Free energy of a lattice gas with plaquette interactions

Each site of the infinite square lattice is empty (0) or occupied (1). Every 2×2 block has Boltzmann weight 2 with one particle, just a diagonal pair, three particles or four particles; 1 with just an adjacent pair; and is otherwise forbidden. Bound κ = lim Z^(1/N), where Z sums these weights on a rectangle of N sites with free boundaries. The free energy per site is −kT ln κ.

Bounds are rounded outwards (lower ones down, upper ones up), and the gaps between them come from the printed numbers.

Let λₙ and μₙ be the growth factors of Z per row on an open strip and on a cylinder, with rows of n sites. Building Z column by column instead uses a matrix S that is symmetric, because the weights are mirror symmetric. Rayleigh's principle for S, with half of a strip as trial vector, gives κ^(n−m) ≥ λₙ/λₘ for odd m < n, and tr Sⁿ gives κⁿ ≤ μₙ for even n (Calkin–Wilf).

Each growth factor is the top eigenvalue of a transfer matrix T. Rows equivalent under spatial symmetry form one class. Entry (i, j) sums the weights of all rows of class j that can follow one of class i. Rows that are forbidden, or that nothing can follow, are left out.

Strip of 1, on 0, 1: T = [1 1; 1 1], so λ₁ = 2.
Strip of 2, on 00, 01, 11: T = [0 4 1; 2 3 2; 1 4 2] has the characteristic factor x³ − 5x² − 11x + 3, so λ₂ ≈ 6.5982.
Cylinder of 2, joined both ways round, on 00, 01, 11: T = [0 8 1; 4 5 4; 1 8 4] has the characteristic factor x³ − 9x² − 45x + 69, so μ₂ ≈ 12.220.
Strip of 3, on 000, 001, 010, 011, 101, 111: T = [0 0 4 4 4 1; 0 4 4 6 2 2; 4 8 1 4 4 4; 2 6 2 6 4 4; 4 4 4 8 1 4; 1 4 4 8 4 4] maps (19, 25, 32, 32, 33, 35) to (423, 556, 708, 716, 733, 775), so 708/32 ≤ λ₃ ≤ 716/32. Numerically, λ₃ ≈ 22.243.
Cylinder of 3, on 000, 001, 011, 111: T = [0 0 12 1; 0 16 12 4; 4 12 18 8; 1 12 24 8] maps (16, 35, 46, 52) to (604, 1320, 1728, 1956), so 1728/46 ≤ μ₃ ≤ 604/16. Numerically, μ₃ ≈ 37.622.
Strip of 4, on 0000, 0001, 0010, 0011, 0101, 0110, 0111, 1001, 1011, 1111: T = [0 0 0 0 16 4 4 0 8 1; 0 0 8 4 12 4 6 0 10 2; 0 8 8 4 10 4 10 8 8 4; 0 4 4 2 12 8 12 8 8 4; 8 12 10 12 9 4 12 4 10 8; 4 8 8 16 8 2 8 4 16 8; 2 6 10 12 12 4 12 4 16 8; 0 0 16 16 8 4 8 0 8 4; 4 10 8 8 10 8 16 4 10 8; 1 4 8 8 16 8 16 4 16 8] maps (10, 13, 17, 17, 22, 21, 23, 17, 23, 25) to (737, 970, 1262, 1282, 1666, 1590, 1732, 1272, 1696, 1858), so 737/10 ≤ λ₄ ≤ 1666/22. Numerically, λ₄ ≈ 74.852.
Cylinder of 4, on 0000, 0001, 0011, 0101, 0111, 1111: T = [0 0 0 32 16 1; 0 16 16 20 28 4; 0 16 36 16 32 8; 16 40 32 17 40 16; 4 28 32 20 52 16; 1 16 32 32 64 16] maps (10, 15, 19, 26, 27, 30) to (1294, 1940, 2444, 3370, 3472, 3898), so 3472/27 ≤ μ₄ ≤ 3898/30. Numerically, μ₄ ≈ 129.04.

Each eigenvalue lies between a Rayleigh quotient and the largest ratio (Tv)ᵢ/vᵢ of a positive vector (Collatz–Wielandt), and what follows uses those enclosures unrounded, or the exact values. The table takes the best m, and gives the least gap so far in ln κ over the estimated entropy, Δ ≈ 0.612 per site.
n | m | κ ≥ | κ ≤ | gap/Δ | time
2 | 1 | 3.2991 | 3.4958 | 9.5% | <0.01 s
3 | 1 | 3.3348 | – | 7.7% | <0.01 s
4 | 3 | 3.3652 | 3.3705 | 0.26% | <0.01 s
5 | 3 | 3.3662 | – | 0.21% | <0.01 s
6 | 5 | 3.36696 | 3.36717 | 0.010% | <0.01 s
7 | 5 | 3.36700 | – | 0.0082% | <0.01 s
8 | 7 | 3.3670326 | 3.3670416 | 0.00044% | <0.01 s
9 | 7 | 3.3670343 | – | 0.00035% | <0.01 s
10 | 9 | 3.36703537 | 3.36703584 | 2.3×10⁻⁵% | 0.01 s
11 | 9 | 3.36703544 | – | 1.9×10⁻⁵% | <0.01 s
12 | 11 | 3.367035485 | 3.367035513 | 1.4×10⁻⁶% | 0.04 s

Parity matters here: λ₃/λ₂ = 3.3711 exceeds κ and μ₃^(1/3) = 3.351 is below κ. The trial vector may also weight the states 0, 1 along each side of the strip: (3, 4) lifts √(λ₃/λ₁) from 3.3348 to 3.3616, and (3, 4) lifts √(λ₅/λ₃) from 3.36626 to 3.36685.

Altogether 1.2140326791 ≤ ln κ ≤ 1.2140326875. With all weights raised to the powers 1 ∓ 0.0002, μ₁₂ gives κ ≤ 3.366630058 and κ ≤ 3.367441025. As ln κ is convex in that power, chords to κ ≥ 3.367035485 bound its slope, the mean log weight per site: 0.602089 ≤ ⟨ln w⟩ ≤ 0.602185. So the entropy has 0.611847 ≤ ln κ − ⟨ln w⟩ ≤ 0.611944.